An image state outside a dielectric in a pressing field

The image charge is 0.5, so v = 0.125/z. In atomic units H = −½ d²/dz² + V on the continuum z > 0, with a hard wall at 0 and V = −v + 0.002z. Enclose E, the second level.

Bounds are rounded outwards (lower ones down, upper ones up), and coefficients so as to lower each tangent and raise the parabola; even an exact value may get a small safety margin. Gaps and percentages come from the printed numbers.

Since V ≥ −0.125/z, the Coulomb level with one node, n = 2, gives E ≥ −0.125²/(2·2²) = −1/512. V is convex in 1/z, so it lies above its tangent at z = 11, 0.04399 − 0.3671/z. Hence E ≥ 0.04399 − 0.3671²/(2·2²) ≥ 0.02714. V is concave in z², so it lies below the parabola 0.00598 + 0.00007155z² that touches at z = 17. Its frequency is ω = √0.0001431, so E ≤ 0.00598 + 3.5ω ≤ 0.04785.

Some values, each from the unrounded v:
z | V | tangent | parabola
0.5 | −0.249 | −0.690 | 0.00600
2 | −0.0585 | −0.140 | 0.00627
4 | −0.0233 | −0.0478 | 0.00712
8 | 3.75e-4 | −0.00190 | 0.0106
10 | 0.00750 | 0.00728 | 0.0131
20 | 0.0338 | 0.0256 | 0.0346
40 | 0.0769 | 0.0348 | 0.120
80 | 0.158 | 0.0394 | 0.464

Temple's E ≥ ⟨H⟩ − variance/(ρ − ⟨H⟩) needs a floor ρ under all but two levels. The tangent at z = 15, with n = 3, gives 0.05999 − 0.5751²/(2·3²) ≥ 0.04161. Counting nodes in a staircase below V gives ρ = 0.059.

Lehmann's and Ritz's bounds from z (1 + (α − 0.125)z)exp(−αz), with a geometric sequence of α chosen afresh in each row. The moments (uncertified) are Ritz's, and the variance is that of the mixture with the highest Temple bound. Gaps are relative to the last ⟨v⟩.
functions | first α | ratio | ⟨z⟩ | ⟨v⟩ | variance | lower | upper | gap/⟨v⟩ | seconds, given the α
2 | 0.2 | 1.2 | 16.9 | 0.0133 | 5.5e-5 | 0.0372 | 0.0403 | 0.23 | 0.02
3 | 0.24 | 1.2 | 15.9 | 0.0132 | 1.2e-5 | 0.03868 | 0.03930 | 0.046 | 0.02
4 | 0.2 | 1.2 | 15.1 | 0.0136 | 1.4e-5 | 0.03868 | 0.03911 | 0.032 | 0.03
6 | 0.3 | 1.2 | 15.3 | 0.0134 | 6.0e-7 | 0.038982 | 0.039012 | 0.0022 | 0.03
9 | 0.2 | 1.2 | 15.2 | 0.0134 | 3.8e-8 | 0.0389991 | 0.0390008 | 1.3e-4 | 0.04
13 | 0.1 | 1.2 | 15.2 | 0.0134 | 1.1e-9 | 0.039000561 | 0.039000605 | 3.3e-6 | 0.06
18 | 0.09 | 1.2 | 15.2 | 0.0134 | 2.6e-11 | 0.0390005967 | 0.0390005980 | 9.7e-8 | 0.08

So 0.0390005967 ≤ E ≤ 0.0390005980. Half of the variance comes from z < 14 with two functions, and from z < 60 with 18. Relative to ⟨v⟩, the earlier lower bounds fall short of the best upper one by 306% (Coulomb) and 89% (tangent).

Some low levels:
level | tangent | parabola | lower | upper
1 | 0.00476 | 0.01788 | 0.009366 | 0.009367
2 | 0.02714 | 0.04785 | 0.039000 | 0.039001
3 | 0.04161 | 0.06909 | 0.059717 | 0.059719
4 | 0.0534 | 0.08709 | 0.077127 | 0.077150